Two-electron density-matrix bounds for BeAlH with Be–Al at 4.3 Å, (6e, 9o)

The model geometry is Cs, with these bond lengths in Å: Be–Al 2.54; Al–H 1.66. Angle: H–Al–Be 92°. From there Be–Al is set to 4.3 Å, the pieces moving rigidly. H is the Coulomb Hamiltonian of 6 electrons in the 9 natural orbitals of a ¹A′ CASSCF/cc-pVDZ solution, with 6 inner orbitals (5 a′, 1 a″) kept full. This finite model is defined by its integrals in double precision, and its lower bounds say nothing about the continuum.

Orbitals (Cs labels; main atomic weights):
1 (a′): σ(Al–H); H 1s 58%, Al 3p 23%
2 (a′): on Al; Al 3s 71%, Al 3p 25%
3 (a′): Be 2s
4 (a′): σ(Be–Al); Be 2p 49%, Al 3p 45%
5 (a″): π(Be–Al); Be 2p 53%, Al 3p 41%
6 (a′): Be 2p
7 (a″): π*(Be–Al); Be 2p 47%, Al 3p 46%
8 (a′): σ*(Be–Al); Be 2p 51%, Al 3p 40%
9 (a′): σ*(Al–H); Al 3p 45%, H 1s 38%

The determinant Φ with occupations |222000000⟩ lies at −257.0251 hartree. E is H's lowest singlet eigenvalue, in millihartree (mEh) from there, and −E will be called the correlation energy. How closely does each positivity condition bound E, and what does it forbid?

Energy bounds are rounded outwards (lower ones down, upper ones up). The gaps and percentages that follow come from the printed numbers, and are rounded down where marked ≥.

⟨H⟩ is linear in the one- and two-electron density matrices (the moments), so its minimum under conditions that every state obeys is a lower bound, here certified in interval arithmetic. The minimizing moments are called the optimum. With annihilators a, occupations n = a†a and their total N, ⟨B†B⟩ ≥ 0 for any linear combination B of monomials aa (D), a†a† (Q) or a†a (G). For aaa (T1) or a†aa (T2), the three-electron terms cancel in ⟨B†B + BB†⟩ ≥ 0. The moments are spin-invariant, and obey the sum rules ⟨X(N − 6)⟩ = ⟨XS_z⟩ = 0 for X = 1 or a†a. So the 6 electrons form 6 singlet and 9 triplet pairs, and the 12 holes 21 and 45. The 990 distinct moments fill blocks of these sizes.
operators | A′ | A″
D, Q, spin 0 | 31 | 14
D, Q, spin 1 | 22 | 14
G, spin 0 | 53 | 28
G, spin 1 | 53 | 28
T1, spin 1/2 | 140 | 100
T1, spin 3/2 | 42 | 42
T2, spin 1/2 | 427 | 302
T2, spin 3/2 | 182 | 142

H couples Φ by V = 75 mEh to a function with occupations |220002000⟩ that lies Δ = 326 above it, so those two alone reach about Δ/2 − √(V² + Δ²/4) = −16. Full CI (1,316 ¹A′ functions) gives a state Ψ with the leading weights |222000000⟩ 0.836, |220002000⟩ 0.028, |220010100⟩ 0.014, |202010100⟩ 0.014, |220100010⟩ 0.013, |202100010⟩ 0.013 and occupations 1.979, 1.870, 1.805, 0.073, 0.066, 0.064, 0.063, 0.057, 0.023. Ψ proves E ≤ −88.5716 and is numerically exact, so a lower bound's gap to that is its own slack. Among cheaper upper bounds, CISD (112 functions) gives −81.0, CISDT (408 functions) gives −81.1 and CISDTQ (897 functions) gives −88.429.

In the ladder, Pauli caps each spin orbital at one electron. An eigenvalue is the least value of a condition's mean square over B with coefficients of norm 1, and the last column has those below −10⁻⁵ of the next two conditions, at each optimum.
conditions | E ≥ | gap | gap over −E | seconds | eigenvalues
D | −1537 | 1448.4284 | 1635% | 0.4 | Q −2.0, G −6.0
D+Pauli | −1114 | 1025.4284 | 1158% | 0.4 | Q −1.0, G −3.3
DQ | −469 | 380.4284 | 430% | 0.5 | G −1.8, T1 −0.48
DG | −91.21 | 2.6384 | 3.0% | 0.8 | Q −0.016, T1 −0.015
DQG | −90.527 | 1.9554 | 2.2% | 0.7 | T1 −0.0091, T2 −0.033
DQG+T1 | −89.732 | 1.1604 | 1.3% | 1.5 | T2 −0.023
DQG+T2 | −88.5893 | 0.0177 | 0.020% | 13 | –
DQG+T1+T2 | −88.5892 | 0.0176 | 0.020% | 15 | –

D alone lets orbital 1 [σ(Al–H)] hold 2.93 electrons, and Pauli closes 29% of the D gap.

The D+Pauli optimum violates Q, for example on orbital 1 [σ(Al–H)]. For B = a†₁↑a†₁↓, B†B = (1−n₁↑)(1−n₁↓) = 1 − n₁↑ − n₁↓ + n₁↑n₁↓ has the mean 0.009 in Ψ, but −0.955 in that optimum. In all, Q closes 63% of the D+Pauli gap. Imposing this inequality alone gives E ≥ −829, or 44% of the gain from Q.

The DQ optimum violates G, for example on orbitals 5 [π(Be–Al)] and 7 [π*(Be–Al)]. Take B₁ = a†₅↑a₇↑ and B₂ = a†₇↓a₅↓.
rounded mean of | Ψ | DQ
B₁†B₁ = (1−n₅↑)n₇↑ = n₇↑ − n₅↑n₇↑ | 0.031 | −0.174
B₂†B₂ = n₅↓(1−n₇↓) = n₅↓ − n₅↓n₇↓ | 0.032 | −0.181
B₁†B₂ = a†₇↑a₅↑a†₇↓a₅↓ = a†₇↑a†₇↓a₅↓a₅↑ | 0.015 | −0.485
The last column's −0.181 for B₂ is already impossible, and the cross term makes it worse. For B = B₁ + B₂, ⟨B†B⟩ = −0.174 − 0.181 − 2×0.485 = −1.325, against 0.093 in Ψ. In all, G closes 99.5% of the DQ gap. Imposing this 2×2 block alone gives E ≥ −467, or 0.5% of the gain from G. All of G on these 2 orbitals gives E ≥ −467, or 0.5% of that gain.

The DG optimum violates Q, for example on orbitals 1 [σ(Al–H)], 2 [on Al], 4 [σ(Be–Al)] and 9 [σ*(Al–H)]. Take B₁ = a†₉↑a†₉↓, B₂ = a†₄↑a†₄↓, B₃ = a†₂↑a†₂↓ and B₄ = a†₁↑a†₁↓.
rounded mean of | Ψ | DG
B₁†B₁ = (1−n₉↑)(1−n₉↓) = 1 − n₉↑ − n₉↓ + n₉↑n₉↓ | 0.9886 | 0.9867
B₂†B₂ = (1−n₄↑)(1−n₄↓) = 1 − n₄↑ − n₄↓ + n₄↑n₄↓ | 0.9486 | 0.9495
B₃†B₃ = (1−n₂↑)(1−n₂↓) = 1 − n₂↑ − n₂↓ + n₂↑n₂↓ | 0.0624 | 0.0622
B₄†B₄ = (1−n₁↑)(1−n₁↓) = 1 − n₁↑ − n₁↓ + n₁↑n₁↓ | 0.0093 | 0.0121
B₁†B₂ = a₉↓a₉↑a†₄↑a†₄↓ = a†₄↑a†₄↓a₉↓a₉↑ | 0.0018 | 0.0062
B₁†B₃ = a₉↓a₉↑a†₂↑a†₂↓ = a†₂↑a†₂↓a₉↓a₉↑ | −0.0202 | −0.0349
B₁†B₄ = a₉↓a₉↑a†₁↑a†₁↓ = a†₁↑a†₁↓a₉↓a₉↑ | −0.0952 | −0.1033
B₂†B₃ = a₄↓a₄↑a†₂↑a†₂↓ = a†₂↑a†₂↓a₄↓a₄↑ | −0.0848 | −0.0936
B₂†B₄ = a₄↓a₄↑a†₁↑a†₁↓ = a†₁↑a†₁↓a₄↓a₄↑ | −0.0015 | −0.0245
B₃†B₄ = a₂↓a₂↑a†₁↑a†₁↓ = a†₁↑a†₁↓a₂↓a₂↑ | 0.0029 | −0.0025
For B = 2B₁ + B₂ + 3B₃ + 18B₄, the last column gives ⟨B†B⟩ = 4×0.9867 + 0.9495 + 9×0.0622 + 324×0.0121 + 4×0.0062 − 12×0.0349 − 72×0.1033 − 6×0.0936 − 36×0.0245 − 108×0.0025 = −0.1687, against 1.1386 in Ψ. In all, Q closes 26% of the DG gap. Imposing this 4×4 block alone gains next to nothing. All of Q on these 4 orbitals gives E ≥ −91.06, or 22% of the gain from Q.

The DQG optimum violates T1, for example on orbitals 1 [σ(Al–H)], 2 [on Al], 3 [Be 2s] and 9 [σ*(Al–H)]. Take B₁ = a₉↑a₃↑a₂↓ and B₂ = a₉↑a₃↑a₁↓ (braces are anticommutators).
rounded mean of | Ψ | DQG
{B₁†, B₁} = n₂↓n₃↑n₉↑ + (1−n₂↓)(1−n₃↑)(1−n₉↑) = 1 − n₂↓ − n₃↑ − n₉↑ + n₂↓n₃↑ + n₂↓n₉↑ + n₃↑n₉↑ | 0.0158 | 0.0411
{B₂†, B₂} = n₁↓n₃↑n₉↑ + (1−n₁↓)(1−n₃↑)(1−n₉↑) | 0.0012 | 0.0000
{B₁†, B₂} = [n₃↑n₉↑ − (1−n₃↑)(1−n₉↑)]a†₂↓a₁↓ = −(1 − n₃↑ − n₉↑)a†₂↓a₁↓ | −0.0033 | 0.0062
In the last column B₂ has a mean square of about zero, which by Cauchy–Schwarz leaves no room for such a cross term. For B = B₁ − 5B₂, ⟨B†B + BB†⟩ = 0.0411 + 25×0.0000 − 10×0.0062 = −0.0209, against 0.0788 in Ψ. In all, T1 closes 41% of the DQG gap. Imposing this 2×2 block alone gains next to nothing. All of T1 on these 4 orbitals gives E ≥ −90.441, or 11% of the gain from T1.

The DQG optimum violates T2, for example on orbitals 1 [σ(Al–H)] and 2 [on Al]. Take B₁ = a†₂↓a₂↑a₁↑ and B₂ = a†₁↓a₂↑a₁↑.
rounded mean of | Ψ | DQG
{B₁†, B₁} = n₁↑n₂↑(1−n₂↓) + (1−n₁↑)(1−n₂↑)n₂↓ = n₂↓ + n₁↑n₂↑ − n₁↑n₂↓ − n₂↑n₂↓ | 0.0014 | 0.0052
{B₂†, B₂} = n₁↑(1−n₁↓)n₂↑ + (1−n₁↑)n₁↓(1−n₂↑) | 0.0000 | −0.0007
{B₁†, B₂} = −[n₁↑n₂↑ − (1−n₁↑)(1−n₂↑)]a†₁↓a₂↓ = (1 − n₁↑ − n₂↑)a†₁↓a₂↓ | −0.0001 | 0.0038
The last column's −0.0007 for B₂ is already impossible, and the cross term makes it worse. For B = B₁ − 2B₂, ⟨B†B + BB†⟩ = 0.0052 − 4×0.0007 − 4×0.0038 = −0.0128, against 0.0018 in Ψ. In all, T2 closes 99.1% of the DQG gap. Imposing this 2×2 block alone gives E ≥ −90.382, or 7.5% of the gain from T2. All of T2 on these 2 orbitals gives E ≥ −90.382, or 7.5% of that gain.

T2 closes 98% of the DQG+T1 gap. Its eigenvalue −0.023 at that optimum belongs to B = 0.66 n₃↓a₃↑ − 0.19 n₆↓a₃↑ − 0.18 n₆↑a₃↑ − 0.18 n₂↓a₃↑ − 0.18 n₂↑a₃↑ + …

The optima's moments, here and above, are uncertified. In this selection, n with no arrow counts both spins, and S is an orbital's spin.
rounded mean of | Ψ | DQG+T1+T2 | DQG+T1 | DQG | DQ
n₁ | 1.979 | 1.979 | 1.977 | 1.976 | 1.033
n₂ | 1.870 | 1.870 | 1.864 | 1.862 | 0.943
n₃ | 1.805 | 1.805 | 1.806 | 1.805 | 1.006
n₄ | 0.073 | 0.073 | 0.076 | 0.076 | 0.425
n₅ | 0.066 | 0.066 | 0.067 | 0.068 | 0.628
n₆ | 0.064 | 0.064 | 0.065 | 0.065 | 0.904
n₇ | 0.063 | 0.063 | 0.064 | 0.064 | 0.642
n₈ | 0.057 | 0.057 | 0.058 | 0.059 | 0.337
n₉ | 0.023 | 0.023 | 0.023 | 0.025 | 0.083
a†₆↑a†₆↓a₃↓a₃↑ | −0.166 | −0.166 | −0.167 | −0.167 | −0.011
a†₄↑a†₄↓a₃↓a₃↑ | −0.107 | −0.107 | −0.113 | −0.119 | 0.045
a†₅↑a†₅↓a₃↓a₃↑ | −0.096 | −0.096 | −0.098 | −0.089 | 0.076
S₅·S₇ | −0.023 | −0.023 | −0.019 | −0.023 | 0.363
S₄·S₈ | −0.022 | −0.021 | −0.019 | −0.016 | 0.131

So −88.5892 ≤ E ≤ −88.5716. CISD provably holds at least 81.0/90.527 ≥ 89.4% of the correlation energy by DQG, and 81.0/88.5892 ≥ 91.4% by DQG+T1+T2.